Building Bazley's bound for ¹Σg⁺, ³Σu⁺ and ¹Σu⁺ in two electrons on five charges 2/3 (line, R = 2.5 bohr)

Two electrons move in the continuum around fixed point charges: X(1), X(2), X(3), X(4) and X(5) lie on a line in that order, with spacing R, where R = 2.5. In atomic units Ĥ = h₁ + h₂ + 1/r₁₂, with h = −∇²/2 − (2/3)/r_X(1) − (2/3)/r_X(2) − (2/3)/r_X(3) − (2/3)/r_X(4) − (2/3)/r_X(5). Energies omit the Coulomb energy among the centres, 4·(4/9)/2.5 + 3·(4/9)/5 + 2·(4/9)/7.5 + (4/9)/10 ≈ 1.141. The point group is D∞h, of whose rotations about the z axis only multiples of 45° are used to sort the states. In each of the sectors ¹Σg⁺ (totally symmetric), ³Σu⁺ (transforming like z) and ¹Σu⁺, the levels are E₀ ≤ E₁ ≤ …, with each multiplet counted once. Which configurations carry the lower bound on E₀?

Bounds are rounded outwards (lower ones down, upper ones up), and M's diagonal is rounded up with a margin. Gaps and percentages come from the printed numbers.

The states of h below −0.263 are counted by the eigenvalues above 1 of its Birman–Schwinger kernel. Expanding that in 1425 Sturmians, with a bound on the rest, shows that eigenvalue number 27 is at most 0.983, so there are only 26: 6×σg + 4×σu + 3×πu + 2×πg + δg + δu + φu. Gaussian orbitals |i⟩ approximate those, and δg + πu + 2×σu + 2×σg + πg more, marked °, allow for correlation. Bounds on their residuals prove h ≥ Σ eᵢ|i⟩⟨i| − 0.263(1 − P), where P projects on all 36. These are the main ones used below, with their radius about the centre of charge, their mean inverse distance from each kind of centre (which shows where they sit) and their e:

orbital | √⟨r²⟩ | ⟨1/r_X(1)⟩ | ⟨1/r_X(2)⟩ | ⟨1/r_X(3)⟩ | e
1σg | 2.44 | 0.23 | 0.46 | 0.66 | −1.0456
1σu | 3.57 | 0.31 | 0.49 | 0.34 | −0.9181
2σg | 4.25 | 0.38 | 0.34 | 0.42 | −0.7736
2σu | 4.97 | 0.39 | 0.32 | 0.28 | −0.6123
1πu | 3.7 | 0.19 | 0.28 | 0.34 | −0.6003
1πg | 4.9 | 0.21 | 0.26 | 0.24 | −0.4913
3σg | 5.0 | 0.18 | 0.27 | 0.25 | −0.4863
4σg | 5.2 | 0.29 | 0.32 | 0.40 | −0.4677
3σu | 6.3 | 0.20 | 0.21 | 0.19 | −0.3925
6σg | 8.6 | 0.14 | 0.14 | 0.17 | −0.2832
5σu° | 5.2 | 0.22 | 0.45 | 0.28 | −0.2056
8σg° | 5.8 | 0.17 | 0.34 | 0.54 | −0.1228

Without repulsion a configuration has its bare energy, the sum of its e. A state with an electron outside P is only known to lie above −1.0456 − 0.263 = −1.3086, a ceiling on every bound from these orbitals. Bazley's projection restores part of the repulsion: by Cauchy–Schwarz, 1/r₁₂ is at least the operator that is (Q r₁₂ Q)⁻¹ on a set Q of configurations and 0 elsewhere, so that replacement lowers every level. A bound is set either by an eigenvalue of the matrix inside Q or by something left outside. Q starts from the lowest configuration. Each later step adds the lowest one outside if that holds the bound down, and otherwise the one that gains most at that step. The first few give a certificate: with their bare energies D on a diagonal and a rounded matrix M ≥ Q r₁₂ Q, completing squares in D + M⁻¹ − x leaves as many negative ones as there are eigenvalues below x. That is done with the exact M⁻¹ and shown rounded, without terms under 0.0005, and rounding M and x can leave it a little below the table's row for the same configurations. The conclusions use each table's last row, and not these short certificates.

¹Σg⁺ has 8·9/2 (σg⊗σg) + 6·7/2 (σu⊗σu) + 4·5/2 (πu⊗πu) + 3·4/2 (πg⊗πg) + 2·3/2 (δg⊗δg) + 1·2/2 (δu⊗δu) + 1·2/2 (φu⊗φu) = 78 configurations. From above, 256 correlated Gaussians give −1.7704, which leaves 0.3208 to recover from bare (1σg)².

added to Q | its bare energy | bound set by | E₀ ≥ | recovered
(1σg)² | −1.0456 − 1.0456 = −2.0912 | (1σu)² | −1.8362 | 79.5%
(1σu)² | −0.9181 − 0.9181 = −1.8362 | 1σg 2σg | −1.8192 | 84.8%
1σg 2σg | −1.0456 − 0.7736 = −1.8192 | Q's matrix | −1.7794 | 97.2%
1σg 3σg | −1.0456 − 0.4863 = −1.5319 | Q's matrix | −1.7780 | 97.6%
(1πu)² | −0.6003 − 0.6003 = −1.2006 | Q's matrix | −1.7769 | 98.0%
1σg 8σg° | −1.0456 − 0.1228 = −1.1684 | Q's matrix | −1.7764 | 98.1%
1σg 6σg | −1.0456 − 0.2832 = −1.3288 | Q's matrix | −1.7761 | 98.2%
all 78 |  | Q's matrix | −1.7741 | 98.8%

For the first four, with x = −1.78:

rows of M | rows of M⁻¹, to four decimals | diagonal of D + M⁻¹ − x
3.10  −0.93  0.91  −0.42 | 0.3599  0.0587  −0.0547  0.0269 | 0.0487
−0.93  4.44  −1.44  −0.17 | 0.0587  0.2637  0.0786  0.0193 | 0.2075
0.91  −1.44  4.25  −0.39 | −0.0547  0.0786  0.2754  0.0188 | 0.2362
−0.42  −0.17  −0.39  5.19 | 0.0269  0.0193  0.0188  0.1969 | 0.4450

The quadratic form is about 0.445(v₄ + 0.061v₁ + 0.043v₂ + 0.042v₃)² + 0.235(v₃ − 0.237v₁ + 0.330v₂)² + 0.181(v₂ + 0.420v₁)² + 0.0019v₁². Outside Q nothing is below (2σg)² at −1.5472, so E₀ ≥ −1.78, against the table's −1.7780. Ignoring everything outside Q, (1σg)² alone, with its own ⟨r₁₂⟩, would give the false −2.0912 + 1/3.091 ≈ −1.768. Using only M's diagonal would give −1.769, which is 0.0014 above the upper bound.

³Σu⁺ has 8·6 (σg⊗σu) + 4·3 (πu⊗πg) + 2·1 (δg⊗δu) = 62 configurations. From above, 256 correlated Gaussians give −1.7481, which leaves 0.2156 to recover from bare 1σg 1σu.

added to Q | its bare energy | bound set by | E₀ ≥ | recovered
1σg 1σu | −1.0456 − 0.9181 = −1.9637 | Q's matrix | −1.7575 | 95.6%
1σu 2σg | −0.9181 − 0.7736 = −1.6917 | Q's matrix | −1.7535 | 97.5%
1σg 2σu | −1.0456 − 0.6123 = −1.6579 | Q's matrix | −1.7521 | 98.1%
2σg 2σu | −0.7736 − 0.6123 = −1.3859 | Q's matrix | −1.7516 | 98.4%
1πu 1πg | −0.6003 − 0.4913 = −1.0916 | Q's matrix | −1.7512 | 98.6%
1σu 4σg | −0.9181 − 0.4677 = −1.3858 | Q's matrix | −1.7509 | 98.7%
2σu 4σg | −0.6123 − 0.4677 = −1.0800 | Q's matrix | −1.7508 | 98.7%
all 62 |  | Q's matrix | −1.7495 | 99.4%

For the first three, with x = −1.753:

rows of M | rows of M⁻¹, to four decimals | diagonal of D + M⁻¹ − x
4.85  −1.42  0.78 | 0.2246  0.0486  −0.0262 | 0.0139
−1.42  6.11  −0.85 | 0.0486  0.1780  0.0222 | 0.2393
0.78  −0.85  5.11 | −0.0262  0.0222  0.2034 | 0.2985

The quadratic form is about 0.298(v₃ − 0.088v₁ + 0.074v₂)² + 0.238(v₂ + 0.212v₁)² + 0.0009v₁². Outside Q nothing is below 1σg 3σu at −1.4381, so E₀ ≥ −1.753, against the table's −1.7521.

¹Σu⁺ has 8·6 (σg⊗σu) + 4·3 (πu⊗πg) + 2·1 (δg⊗δu) = 62 configurations. From above, 256 correlated Gaussians give −1.6233, which leaves 0.3404 to recover from bare 1σg 1σu.

added to Q | its bare energy | bound set by | E₀ ≥ | recovered
1σg 1σu | −1.0456 − 0.9181 = −1.9637 | 1σu 2σg | −1.6917 | 79.9%
1σu 2σg | −0.9181 − 0.7736 = −1.6917 | 1σg 2σu | −1.6579 | 89.8%
1σg 2σu | −1.0456 − 0.6123 = −1.6579 | Q's matrix | −1.6350 | 96.6%
1πu 1πg | −0.6003 − 0.4913 = −1.0916 | Q's matrix | −1.6334 | 97.0%
1σu 3σg | −0.9181 − 0.4863 = −1.4044 | Q's matrix | −1.6324 | 97.3%
1σg 3σu | −1.0456 − 0.3925 = −1.4381 | Q's matrix | −1.6319 | 97.5%
1σg 5σu° | −1.0456 − 0.2056 = −1.2512 | Q's matrix | −1.6315 | 97.6%
all 62 |  | Q's matrix | −1.6282 | 98.6%

For the first four, with x = −1.636:

rows of M | rows of M⁻¹, to four decimals | diagonal of D + M⁻¹ − x
3.00  −0.62  1.02  −0.35 | 0.3673  0.0418  −0.0652  0.0272 | 0.0396
−0.62  3.64  −1.19  −0.07 | 0.0418  0.3029  0.0638  0.0076 | 0.2472
1.02  −1.19  4.98  −0.01 | −0.0652  0.0638  0.2294  −0.0033 | 0.2075
−0.35  −0.07  −0.01  4.81 | 0.0272  0.0076  −0.0033  0.2100 | 0.7544

The quadratic form is about 0.754(v₄ + 0.036v₁ + 0.010v₂ − 0.004v₃)² + 0.247(v₂ + 0.168v₁ + 0.258v₃)² + 0.191(v₃ − 0.397v₁)² + 0.0016v₁². Outside Q nothing is below 1σg 3σu at −1.4381, so E₀ ≥ −1.636, against the table's −1.6334.

Taking out of the full Q every configuration with an orbital of one symmetry lowers the bounds by:

orbitals | ¹Σg⁺ | ³Σu⁺ | ¹Σu⁺
σg | 0.3171 (to bare (1σg)²) | 0.2142 (to bare 1σg 1σu) | 0.3355 (to bare 1σg 1σu)
σu | 0.0621 (to bare (1σu)²) | 0.2142 (to bare 1σg 1σu) | 0.3355 (to bare 1σg 1σu)
πu | 0.0016 | 0.0006 | 0.0024
πg | under 0.0001 | 0.0006 | 0.0024
δg | under 0.0001 | under 0.0001 | 0.0001
δu | under 0.0001 | under 0.0001 | 0.0001
φu | under 0.0001 | unused | unused

The full bounds took 22 s. In the vector that attains each (uncertified), the slack comes from the projected repulsion and from replacing h by e. Those two parts reach from the unrounded bound up to that vector's own true energy, and so need not add up to the gap to the Gaussians' upper bound. That gap is also given relative to the ionization energy (the ion's ground energy, from a separate trial function, less this level's upper bound: −1.045 + 1.770 = 0.725 for ¹Σg⁺, −1.045 + 1.748 = 0.703 for ³Σu⁺, −1.045 + 1.623 = 0.578 for ¹Σu⁺).

sector | leading weights | true − projected repulsion | ⟨h₁ + h₂⟩ − bare | gap
¹Σg⁺ | (1σg)² 0.712, (1σu)² 0.154, 1σg 2σg 0.127 | 0.2441 − 0.2393 = 0.0048 | 0.0006 | 0.0037 (0.51%)
³Σu⁺ | 1σg 1σu 0.932, 1σu 2σg 0.053, 1σg 2σu 0.012 | 0.1956 − 0.1948 = 0.0008 | 0.0006 | 0.0014 (0.20%)
¹Σu⁺ | 1σg 1σu 0.761, 1σg 2σu 0.157, 1σu 2σg 0.072 | 0.2691 − 0.2623 = 0.0068 | 0.0007 | 0.0049 (0.85%)